From DQ towards DQG, one inequality at a time: S-nitrosomethanethiol (CH₃SNO) with its C–S–N–O dihedral at 90°, (6e, 6o)

The model geometry is Cs, with these bond lengths in Å: C–S 1.79; N–S 1.82; N–O 1.17; C–H1, C–H3 1.09; C–H2 1.10. Angles: N–S–C 102°, O–N–S 117°, H2–C–S 107°, H1–C–S 111°. Dihedrals: H1–C–S–N −119°, O–N–S–C 0°, N–S–C–H2 0°. From there the two halves turn rigidly about N–S, until the dihedral C–S–N–O is 90°. H is the Coulomb Hamiltonian of 6 electrons in the 6 natural orbitals of a singlet CASSCF/6-31G solution, with 17 inner orbitals kept full. This finite model is defined by its integrals in double precision, and its lower bounds say nothing about the continuum.

Orbitals (main atomic weights):
1: σ(C–S); S 3p 54%, C 2p 37%
2: σ(N–S); N 2p 53%, S 3p 42%
3: π(N–O); O 2p 56%, N 2p 43%
4: π*(N–O); N 2p 54%, O 2p 43%
5: σ*(N–S); S 3p 46%, N 2p 34%
6: σ*(C–S); S 3p 42%, C 2p 38%

The determinant Φ with occupations |222000⟩ lies at −566.1804 hartree. E is H's lowest singlet eigenvalue, in millihartree (mEh) from there, and −E will be called the correlation energy. Starting from the DQ lower bound, how much does each short violated inequality of type G buy?

Energy bounds are rounded outwards (lower ones down, upper ones up). The gaps and percentages that follow come from the printed numbers.

⟨H⟩ is linear in the one- and two-electron density matrices (the moments), so its minimum under conditions that every state obeys is a lower bound, here certified in interval arithmetic. The minimizing moments are called the optimum. With annihilators a, occupations n = a†a and their total N, ⟨B†B⟩ ≥ 0 for any linear combination B of monomials aa (D), a†a† (Q) or a†a (G). The moments are spin-invariant, and obey the sum rules ⟨X(N − 6)⟩ = ⟨XS_z⟩ = 0 for X = 1 or a†a.

Full CI (175 singlet functions) gives a state Ψ with the leading weights |222000⟩ 0.902, |220200⟩ 0.054, |202020⟩ 0.024, |022002⟩ 0.010, |211110⟩ 0.0030, |200220⟩ 0.0016 and occupations 1.973, 1.941, 1.883, 0.118, 0.058, 0.026. Ψ proves E ≤ −100.74 and is numerically exact, so a lower bound's gap to that is its own slack. DQ gives E ≥ −467.9, a gap of 364% of the correlation energy, and DQG gives E ≥ −106.43 (5.6%, in 0.3 s). Each step below finds a few monomials that expose a violation in the last optimum, imposes the condition on all their combinations (a small block of its matrix), and minimizes again. Progress is given as a share of the way from DQ to DQG. Moments are uncertified, and those of the DQ optimum include the occupations 1.076, 1.294, 1.039, 0.961, 0.706, 0.924.

Step 1. The optimum violates G on orbitals 2 [σ(N–S)], 3 [π(N–O)] and 5 [σ*(N–S)]. Take B₁ = a†₃↑a₂↓ and B₂ = a†₃↑a₅↓.
rounded mean of | Ψ | DQ
B₁†B₁ = n₂↓(1−n₃↑) = n₂↓ − n₂↓n₃↑ | 0.055 | 0.203
B₂†B₂ = (1−n₃↑)n₅↓ = n₅↓ − n₃↑n₅↓ | 0.003 | 0.060
B₁†B₂ = (1 − n₃↑)a†₂↓a₅↓ | 0.001 | −0.331
In the last column the cross term's size exceeds the Cauchy–Schwarz limit √(0.203×0.060) = 0.110. For B = B₁ + B₂, ⟨B†B⟩ = 0.203 + 0.060 − 2×0.331 = −0.399, against 0.060 in Ψ. Then E ≥ −465.1, up by 2.8, and 0.8% of the way.

Step 2. The optimum violates G on orbitals 2 [σ(N–S)], 4 [π*(N–O)] and 5 [σ*(N–S)]. Take B₁ = a†₅↑a₄↓ and B₂ = a†₂↑a₄↓.
rounded mean of | Ψ | after step 1
B₁†B₁ = n₄↓(1−n₅↑) = n₄↓ − n₄↓n₅↑ | 0.056 | 0.116
B₂†B₂ = (1−n₂↑)n₄↓ = n₄↓ − n₂↑n₄↓ | 0.003 | 0.065
B₁†B₂ = −n₄↓a†₂↑a₅↑ | −0.001 | −0.371
In the last column the cross term's size exceeds the Cauchy–Schwarz limit √(0.116×0.065) = 0.087. For B = B₁ + B₂, ⟨B†B⟩ = 0.116 + 0.065 − 2×0.371 = −0.561, against 0.057 in Ψ. Then E ≥ −448.4, up by 16.7, and 5.4% of the way.

Step 3. The optimum violates G on orbitals 4 [π*(N–O)] and 6 [σ*(C–S)]. For B = a†₄↑a₆↓, B†B = (1−n₄↑)n₆↓ = n₆↓ − n₄↑n₆↓ has the mean 0.012 in Ψ, but −0.198 in that optimum. Then E ≥ −448.4, with no visible gain.

Step 4. The optimum violates G on orbitals 1 [σ(C–S)], 3 [π(N–O)], 4 [π*(N–O)] and 6 [σ*(C–S)]. Take B₁ = a†₃↑a₁↓ and B₂ = a†₄↑a₆↓.
rounded mean of | Ψ | after step 3
B₁†B₁ = n₁↓(1−n₃↑) = n₁↓ − n₁↓n₃↑ | 0.058 | 0.021
B₂†B₂ = (1−n₄↑)n₆↓ = n₆↓ − n₄↑n₆↓ | 0.012 | 0.000
B₁†B₂ = a†₁↓a₃↑a†₄↑a₆↓ = a†₁↓a†₄↑a₆↓a₃↑ | −0.002 | 0.270
In the last column B₂ has a mean square of about zero, which by Cauchy–Schwarz leaves no room for such a cross term. For B = B₁ − B₂, ⟨B†B⟩ = 0.021 + 0.000 − 2×0.270 = −0.519, against 0.074 in Ψ. Then E ≥ −441.6, up by 6.8, and 7.3% of the way.

Step 5. The optimum violates G on orbitals 1 [σ(C–S)], 3 [π(N–O)] and 6 [σ*(C–S)]. Take B₁ = a†₃↑a₁↓ and B₂ = a†₃↑a₆↓.
rounded mean of | Ψ | after step 4
B₁†B₁ = n₁↓(1−n₃↑) = n₁↓ − n₁↓n₃↑ | 0.058 | 0.052
B₂†B₂ = (1−n₃↑)n₆↓ = n₆↓ − n₃↑n₆↓ | 0.001 | −0.002
B₁†B₂ = (1 − n₃↑)a†₁↓a₆↓ | 0.000 | 0.238
The last column's −0.002 for B₂ is already impossible, and the cross term makes it worse. For B = B₁ − B₂, ⟨B†B⟩ = 0.052 − 0.002 − 2×0.238 = −0.426, against 0.059 in Ψ. Then E ≥ −440.9, up by 0.7, and 7.5% of the way.

Step 6. The optimum violates G on orbitals 1 [σ(C–S)], 3 [π(N–O)], 4 [π*(N–O)] and 6 [σ*(C–S)]. Take B₁ = a†₆↑a₃↓ and B₂ = a†₁↑a₄↓.
rounded mean of | Ψ | after step 5
B₁†B₁ = n₃↓(1−n₆↑) = n₃↓ − n₃↓n₆↑ | 0.929 | 0.128
B₂†B₂ = (1−n₁↑)n₄↓ = n₄↓ − n₁↑n₄↓ | 0.001 | 0.017
B₁†B₂ = a†₃↓a₆↑a†₁↑a₄↓ = a†₁↑a†₃↓a₆↑a₄↓ | 0.000 | 0.285
In the last column the cross term's size exceeds the Cauchy–Schwarz limit √(0.128×0.017) = 0.047. For B = B₁ − B₂, ⟨B†B⟩ = 0.128 + 0.017 − 2×0.285 = −0.425, against 0.930 in Ψ. Then E ≥ −437.4, up by 3.5, and 8.4% of the way.

Step 7. The optimum violates G on orbitals 3 [π(N–O)], 4 [π*(N–O)] and 6 [σ*(C–S)]. Take B₁ = a†₃↑a₆↓ and B₂ = a†₄↑a₆↓.
rounded mean of | Ψ | after step 6
B₁†B₁ = (1−n₃↑)n₆↓ = n₆↓ − n₃↑n₆↓ | 0.001 | 0.026
B₂†B₂ = (1−n₄↑)n₆↓ = n₆↓ − n₄↑n₆↓ | 0.012 | 0.007
B₁†B₂ = −n₆↓a†₄↑a₃↑ | 0.000 | 0.149
In the last column the cross term's size exceeds the Cauchy–Schwarz limit √(0.026×0.007) = 0.013. For B = B₁ − B₂, ⟨B†B⟩ = 0.026 + 0.007 − 2×0.149 = −0.265, against 0.013 in Ψ. Then E ≥ −436.7, up by 0.7, and 8.6% of the way.

Step 8. The optimum violates G on orbitals 2 [σ(N–S)], 4 [π*(N–O)], 5 [σ*(N–S)] and 6 [σ*(C–S)]. Take B₁ = n₄↓, B₂ = n₆↑ and B₃ = a†₂↑a₅↑.
rounded mean of | Ψ | after step 7
B₁†B₁ = n₄↓ | 0.059 | 0.451
B₂†B₂ = n₆↑ | 0.013 | 0.429
B₃†B₃ = (1−n₂↑)n₅↑ = n₅↑ − n₂↑n₅↑ | 0.028 | 0.283
B₁†B₂ = n₄↓n₆↑ | 0.001 | 0.417
B₁†B₃ = n₄↓a†₂↑a₅↑ | 0.001 | 0.213
B₂†B₃ = n₆↑a†₂↑a₅↑ | 0.000 | −0.212
For B = B₁ − B₂ − B₃, the last column gives ⟨B†B⟩ = 0.451 + 0.429 + 0.283 − 2×0.417 − 2×0.213 − 2×0.212 = −0.521, against 0.096 in Ψ. Then E ≥ −398.6, up by 38.1, and 19% of the way.

Step 9. The optimum violates G on orbitals 1 [σ(C–S)], 2 [σ(N–S)] and 5 [σ*(N–S)]. Take B₁ = a†₁↑a₅↑ and B₂ = a†₁↑a₂↑.
rounded mean of | Ψ | after step 8
B₁†B₁ = (1−n₁↑)n₅↑ = n₅↑ − n₁↑n₅↑ | 0.001 | 0.123
B₂†B₂ = (1−n₁↑)n₂↑ = n₂↑ − n₁↑n₂↑ | 0.013 | 0.094
B₁†B₂ = (1 − n₁↑)a†₅↑a₂↑ | 0.000 | 0.312
In the last column the cross term's size exceeds the Cauchy–Schwarz limit √(0.123×0.094) = 0.108. For B = B₁ − B₂, ⟨B†B⟩ = 0.123 + 0.094 − 2×0.312 = −0.407, against 0.014 in Ψ. Then E ≥ −380.4, up by 18.2, and 24% of the way.

Step 10. The optimum violates G on orbitals 2 [σ(N–S)], 5 [σ*(N–S)] and 6 [σ*(C–S)]. Take B₁ = a†₅↑a₆↓ and B₂ = a†₂↑a₆↓.
rounded mean of | Ψ | after step 9
B₁†B₁ = (1−n₅↑)n₆↓ = n₆↓ − n₅↑n₆↓ | 0.012 | 0.140
B₂†B₂ = (1−n₂↑)n₆↓ = n₆↓ − n₂↑n₆↓ | 0.001 | 0.076
B₁†B₂ = −n₆↓a†₂↑a₅↑ | 0.000 | 0.261
In the last column the cross term's size exceeds the Cauchy–Schwarz limit √(0.140×0.076) = 0.103. For B = B₁ − B₂, ⟨B†B⟩ = 0.140 + 0.076 − 2×0.261 = −0.306, against 0.013 in Ψ. Then E ≥ −360.8, up by 19.6, and 30% of the way.

Some later steps, taken in the same way:
step | type | the block's lowest eigenvalue | E ≥ | of the way | gap over −E
15 | G | −0.067 | −329.4 | 38% | 227%
20 | G | −0.049 | −324.1 | 40% | 222%
30 | G | −0.028 | −316.6 | 42% | 214%
40 | G | −0.0081 | −314.6 | 42% | 212%

At step 10, withdrawing the block of step 1, 2, 3, 4, 5, 6, 7, 8, 9 or 10 would cost 17.7, 0.2, under 0.1, 3.0, 4.0, 9.4, 1.2, 75.8, 25.1 or 19.6 mEh. After step 40, the whole matrix still has an eigenvalue of −0.96 in G.